Tsirelson's bound for a Bell operator with 4 + 4 observables

Hermitian operators Aᵢ on one system and Bⱼ on another all square to 1. Let E₀ be the least mean of H over all such operators and all states. Does the bound for numbers ±1 still hold?
  (a) H = A₁(B₁ + B₂) + A₂(B₁ + B₂ − B₃ − B₄) + A₃(B₁ + B₃) + A₄(B₁ + B₄)
  (b) H = A₁(2B₁ + B₂) + A₂(2B₁ − B₂ + B₃ − B₄) + A₃(2B₁ + 2B₃) + A₄(B₁ − 2B₄)
  (c) H = A₁(3B₁ + 2B₂) + A₂(3B₁ + B₂ − B₃ − 2B₄) + A₃(3B₁ − B₃) + A₄(2B₁ + 2B₄)
  (d) H = A₁(2B₁ + B₂) + A₂(B₁ − B₂ + B₃ + B₄) + A₃(B₁ + 2B₃) + A₄(B₁ − B₄)

Bounds are rounded outwards (lower ones down, upper ones up). Percentages come from the rounded numbers as printed.

(a) Write H = Σ AᵢCᵢ. With numbers ±1, the best A's give −Σ|Cᵢ|, and B₁ = 1 loses nothing. The signs of the B's give Σ|Cᵢ| = 6 for ++++, 6 for +++−, 6 for ++−+, 6 for ++−−, 6 for +−++, 2 for +−+−, 2 for +−−+, 2 for +−−−. So classically H ≥ −6.

For operators, with braces for anticommutators,
  C₁² = 2 + {B₁, B₂}
  C₂² = 4 + {B₁, B₂} − {B₁, B₃} − {B₁, B₄} − {B₂, B₃} − {B₂, B₄} + {B₃, B₄}
  C₃² = 2 + {B₁, B₃}
  C₄² = 2 + {B₁, B₄}
Weights are chosen roughly in proportion to 1/√⟨Cᵢ²⟩ at a numerical minimum of ⟨H⟩. The anticommutators cancel or fit into squares: W = 5C₁² + 3C₂² + 6C₃² + 6C₄² = 46 + 8{B₁, B₂} + 3{B₁, B₃} + 3{B₁, B₄} − 3{B₂, B₃} − 3{B₂, B₄} + 3{B₃, B₄} = 73 − [(3/2)(−B₁ + B₂ − B₃ + 2B₄)² + (1/14)(−9B₁ + 9B₂ + 7B₃)² + (5/7)(B₁ − B₂)²] ≤ 73. As ⟨AᵢCᵢ⟩² ≤ ⟨Cᵢ²⟩, Cauchy–Schwarz gives ⟨H⟩² ≤ (1/5 + 1/3 + 1/6 + 1/6)·73 = 949/15, and E₀ ≥ −7.9541.

In a singlet, spin components along unit vectors a and b have the mean product −a·b, so an Aᵢ along Cᵢ gives minus its length. With Pauli matrices Z and X, take B₁ = Z, B₂ = (4/5)Z + (3/5)X, B₃ = −X, B₄ = −X. Then
  C₁ = (9/5)Z + (3/5)X, of length 3√10/5
  C₂ = (9/5)Z + (13/5)X, of length √10
  C₃ = Z − X, of length √2
  C₄ = Z − X, of length √2
and ⟨H⟩ = −2√2 − 8√10/5 ≤ −7.8880, which breaks the classical bound.

Hence −7.9541 ≤ E₀ ≤ −7.8880, a gap of 3.5% of the trial state's violation of the classical bound (7.888 − 6 = 1.888).

(b) The signs of the B's give Σ|Cᵢ| = 9 for ++++, 13 for +++−, 5 for ++−+, 7 for ++−−, 9 for +−++, 13 for +−+−, 3 for +−−+, 7 for +−−−. So classically H ≥ −13.

For operators,
  C₁² = 5 + 2{B₁, B₂}
  C₂² = 7 − 2{B₁, B₂} + 2{B₁, B₃} − 2{B₁, B₄} − {B₂, B₃} + {B₂, B₄} − {B₃, B₄}
  C₃² = 8 + 4{B₁, B₃}
  C₄² = 5 − 2{B₁, B₄}
Then W = 4C₁² + 2C₂² + 2C₃² + 3C₄² = 65 + 4{B₁, B₂} + 12{B₁, B₃} − 10{B₁, B₄} − 2{B₂, B₃} + 2{B₂, B₄} − 2{B₃, B₄} = 114 − [(−4B₁ + B₂ + 2B₃ − 2B₄)² + (2/3)(3B₁ − 2B₃ + B₄)² + (22/3)(B₃ + B₄)²] ≤ 114. So ⟨H⟩² ≤ (1/4 + 1/2 + 1/2 + 1/3)·114 = 361/2, and E₀ ≥ −19√2/2 ≥ −13.4351.

Take B₁ = Z, B₂ = X, B₃ = Z, B₄ = −Z. Then
  C₁ = 2Z + X, of length √5
  C₂ = 4Z − X, of length √17
  C₃ = 4Z, of length 4
  C₄ = 3Z, of length 3
and ⟨H⟩ = −7 − √5 − √17 ≤ −13.3591, which breaks the classical bound.

Hence −13.4351 ≤ E₀ ≤ −13.3591, a gap of 21% of the trial state's violation of the classical bound (13.3591 − 13 = 0.3591).

(c) The signs of the B's give Σ|Cᵢ| = 12 for ++++, 12 for +++−, 16 for ++−+, 16 for ++−−, 8 for +−++, 6 for +−+−, 10 for +−−+, 10 for +−−−. So classically H ≥ −16.

For operators,
  C₁² = 13 + 6{B₁, B₂}
  C₂² = 15 + 3{B₁, B₂} − 3{B₁, B₃} − 6{B₁, B₄} − {B₂, B₃} − 2{B₂, B₄} + 2{B₃, B₄}
  C₃² = 10 − 3{B₁, B₃}
  C₄² = 8 + 4{B₁, B₄}
Then W = 2C₁² + 2C₂² + 3C₃² + 5C₄² = 126 + 18{B₁, B₂} − 15{B₁, B₃} + 8{B₁, B₄} − 2{B₂, B₃} − 4{B₂, B₄} + 4{B₃, B₄} = 198 − [2(−4B₁ + 2B₂ − 2B₃ + B₄)² + (B₁ − 2B₂ − B₃)² + 8(B₂ + B₃)²] ≤ 198. So ⟨H⟩² ≤ (1/2 + 1/2 + 1/3 + 1/5)·198 = 1518/5, and E₀ ≥ −17.4242.

Take B₁ = Z, B₂ = Z, B₃ = −Z, B₄ = −(1/2)Z − (√3/2)X. Then
  C₁ = 5Z, of length 5
  C₂ = 6Z + √3 X, of length √39
  C₃ = 4Z, of length 4
  C₄ = Z − √3 X, of length 2
and ⟨H⟩ = −11 − √39 ≤ −17.2449, which breaks the classical bound.

Hence −17.4242 ≤ E₀ ≤ −17.2449, a gap of 14% of the trial state's violation of the classical bound (17.2449 − 16 = 1.2449).

(d) The signs of the B's give Σ|Cᵢ| = 8 for ++++, 8 for +++−, 4 for ++−+, 8 for ++−−, 8 for +−++, 8 for +−+−, 4 for +−−+, 4 for +−−−. So classically H ≥ −8.

For operators,
  C₁² = 5 + 2{B₁, B₂}
  C₂² = 4 − {B₁, B₂} + {B₁, B₃} + {B₁, B₄} − {B₂, B₃} − {B₂, B₄} + {B₃, B₄}
  C₃² = 5 + 2{B₁, B₃}
  C₄² = 2 − {B₁, B₄}
Then W = 2C₁² + 2C₂² + 2C₃² + 3C₄² = 34 + 2{B₁, B₂} + 6{B₁, B₃} − {B₁, B₄} − 2{B₂, B₃} − 2{B₂, B₄} + 2{B₃, B₄} = 53 − [(1/3)(−2B₁ + 3B₂ + 2B₃ + 2B₄)² + (1/15)(7B₁ − 10B₃ + 5B₄)² + (2/5)B₁²] ≤ 53. So ⟨H⟩² ≤ (1/2 + 1/2 + 1/2 + 1/3)·53 = 583/6, and E₀ ≥ −9.8574.

Take B₁ = Z, B₂ = (5/13)Z + (12/13)X, B₃ = (4/5)Z − (3/5)X, B₄ = −(5/13)Z − (12/13)X. Then
  C₁ = (31/13)Z + (12/13)X, of length √1105/13
  C₂ = (67/65)Z − (159/65)X, of length √29770/65
  C₃ = (13/5)Z − (6/5)X, of length √205/5
  C₄ = (18/13)Z + (12/13)X, of length 6√13/13
and ⟨H⟩ ≤ −9.7391, which breaks the classical bound.

Hence −9.8574 ≤ E₀ ≤ −9.7391, a gap of 6.8% of the trial state's violation of the classical bound (9.7391 − 8 = 1.7391).